Barta bounds for the 2pσ level of FO¹⁶⁺ at R = 0.5

An electron in ℝ³ has H = −½Δ − 9/r_A − 8/r_B in atomic units, with A and B fixed 0.5 apart. With ξ = (r_A+r_B)/0.5 and η = (r_B−r_A)/0.5, 2pσ is f(ξ)g(η), where f has no node and g has one node. We enclose its energy E without any integral.

Bounds are rounded outwards (lower ones down, upper ones up). Gaps come from the printed bounds.

For E = −8p², 2r_Ar_B(H−E) acts on fg as the sum of
X = −(ξ²−1)∂² − 2ξ∂ + p²(ξ²−1) − 8.5ξ and Y = −(1−η²)∂² + 2η∂ + p²(1−η²) − 0.5η.
X's lowest eigenvalue α and Y's second β grow with p and cancel at 2pσ, so α + β ≥ 0 at some p proves E ≥ −8p². Barta's inequality, applied between the nodes, keeps them within the ranges of Xf/f and Yg/g for trial functions with the right numbers of nodes. These ratios have poles unless Xf and Yg vanish at the nodes.

From below, take p = 2.475, t = (ξ−1)/(ξ+1) in [0,1), and f = (ξ+1)^(0.72) e^(−2.475ξ)h(t). Then Xf/f has the term (4.95×1.72 − 8.5)ξ ≥ 0.014, and the rest is −4.284 − 0.5184t − [t(1−t)²h″ + (1 − 10.46t − 0.44t²)h′]/h. Put h = exp(∫v dt) with v = 0.05. That makes the rest
−4.334 + 0.0021t + 0.027t² − 0.0025t³,
which runs from −4.3340 at t = 0 to −4.3074 at 1. Adding the ξ term's 0.014, α ≥ −4.320.
Put g = (η−0.25)exp(∫v dη) with v = ℓ + (η−0.25)(1.27 − 0.01η − 0.17η²), where ℓ ≈ 0.2667 has the least degree that makes Yg vanish at 0.25. Then Yg/g = 6.1256 − 0.5η − 6.1256η² − (1−η²)(1.2751 − 0.0644η + 1.1060η² + 0.1000η³ − 0.4316η⁴ − 0.0111η⁵ + 0.0289η⁶) + 2η(−0.0508 + 1.2725η + 0.0325η² − 0.17η³) − (0.4067 − 0.5533η − 2.88η² + 0.02η³ + 0.34η⁴), the last bracket coming from differentiating the factor (η−0.25). That is
4.4439 + 0.0160η − 0.5315η² − 0.1194η³ + 0.8575η⁴ + 0.1110η⁵ − 0.4605η⁶ − 0.0111η⁷ + 0.0289η⁸,
whose turning and end values are 4.3417 at η = −1, 4.3562 at −0.88, 4.3484 at −0.67, 4.4440 at 0.02, 4.3237 at 0.75, 4.3352 at 0.98 and 4.3350 at 1. So β ≥ 4.323, α + β ≥ 0.003, and E ≥ −8(2.475)² ≥ −49.01. Here and below, coefficients are shown rounded, but each step and value uses the exact ones.

From above, take p = 2.462, and f = (ξ+1)^(0.726) e^(−2.462ξ)h(t). Then Xf/f has the term (4.924×1.726 − 8.5)ξ ≤ −0.001176, and the rest is −4.3008 − 0.5271t − [t(1−t)²h″ + (1 − 10.396t − 0.452t²)h′]/h. Put h = exp(∫v dt) with v = 0.049. That makes the rest
−4.3498 − 0.0201t + 0.0270t² − 0.0024t³,
whose turning and end values are −4.3498 at t = 0, −4.3537 at 0.39 and −4.3453 at 1. Adding the ξ term's −0.001176, α ≤ −4.346.
Put g = (η−0.256)exp(∫v dη) with v = ℓ + (η−0.256)(1.284 − 0.011η − 0.194η²), where ℓ ≈ 0.2740 has the least degree that makes Yg vanish at 0.256. Then Yg/g = 6.0614 − 0.5η − 6.0614η² − (1−η²)(1.2898 − 0.0636η + 1.0697η² + 0.1207η³ − 0.4978η⁴ − 0.0150η⁵ + 0.0376η⁶) + 2η(−0.0548 + 1.2868η + 0.0387η² − 0.194η³) − (0.4277 − 0.5699η − 2.956η² + 0.022η³ + 0.388η⁴)
= 4.3439 + 0.0240η − 0.3117η² − 0.1290η³ + 0.7915η⁴ + 0.1358η⁵ − 0.5354η⁶ − 0.0150η⁷ + 0.0376η⁸,
whose turning and end values are 4.3102 at η = −1, 4.3438 at −0.86, 4.3070 at −0.48, 4.3444 at 0.04, 4.3058 at 0.56, 4.3454 at 0.95 and 4.3416 at 1. So β ≤ 4.346, α + β ≤ 0, and E ≤ −8(2.462)² ≤ −48.49.

At p = 2.475, α's floor −4.320 becomes −4.79 without the coefficient 0.05. At p = 2.475, β's floor 4.323 becomes 4.16 with the node 0.25 at 0.2, 4.26 with the node 0.25 at 0.3, 1.16 without the coefficient 1.27, 4.313 without the coefficient −0.01 and 4.12 without the coefficient −0.17. Without (ξ+1)^(0.72), Xf/f would fall like −3.55ξ and give no bound.

Tuning p, the nodes and the polynomials in the two exponents, of the listed degrees in t and η, gives these bounds on E. It starts from a fit to the finite-difference results below. The slack is how far the floors lie under α and β at the true p.
degrees | lower | upper | gap/(−E) | slack under α, β | time
0, 1 | −92.2 | −30.2 | 127% | 0.5, 2 | 50 ms
0, 2 | −53.1 | −46.3 | 14% | 0.5, 0.09 | 60 ms
1, 3 | −49.5 | −47.3 | 4.5% | 0.0002, 0.09 | 0.1 s
1, 4 | −48.78 | −48.54 | 0.49% | 0.0002, 0.01 | 90 ms
2, 5 | −48.77 | −48.64 | 0.27% | 8×10⁻⁶, 0.009 | 0.1 s
3, 7 | −48.6946 | −48.6855 | 0.019% | <10⁻⁶, 0.0006 | 0.1 s
4, 9 | −48.68980 | −48.68907 | 0.0015% | <10⁻⁶, 5×10⁻⁵ | 0.1 s

Finite differences, uncertified, give E ≈ −48.6893 and α = −β ≈ −4.339, with g vanishing at η ≈ 0.255.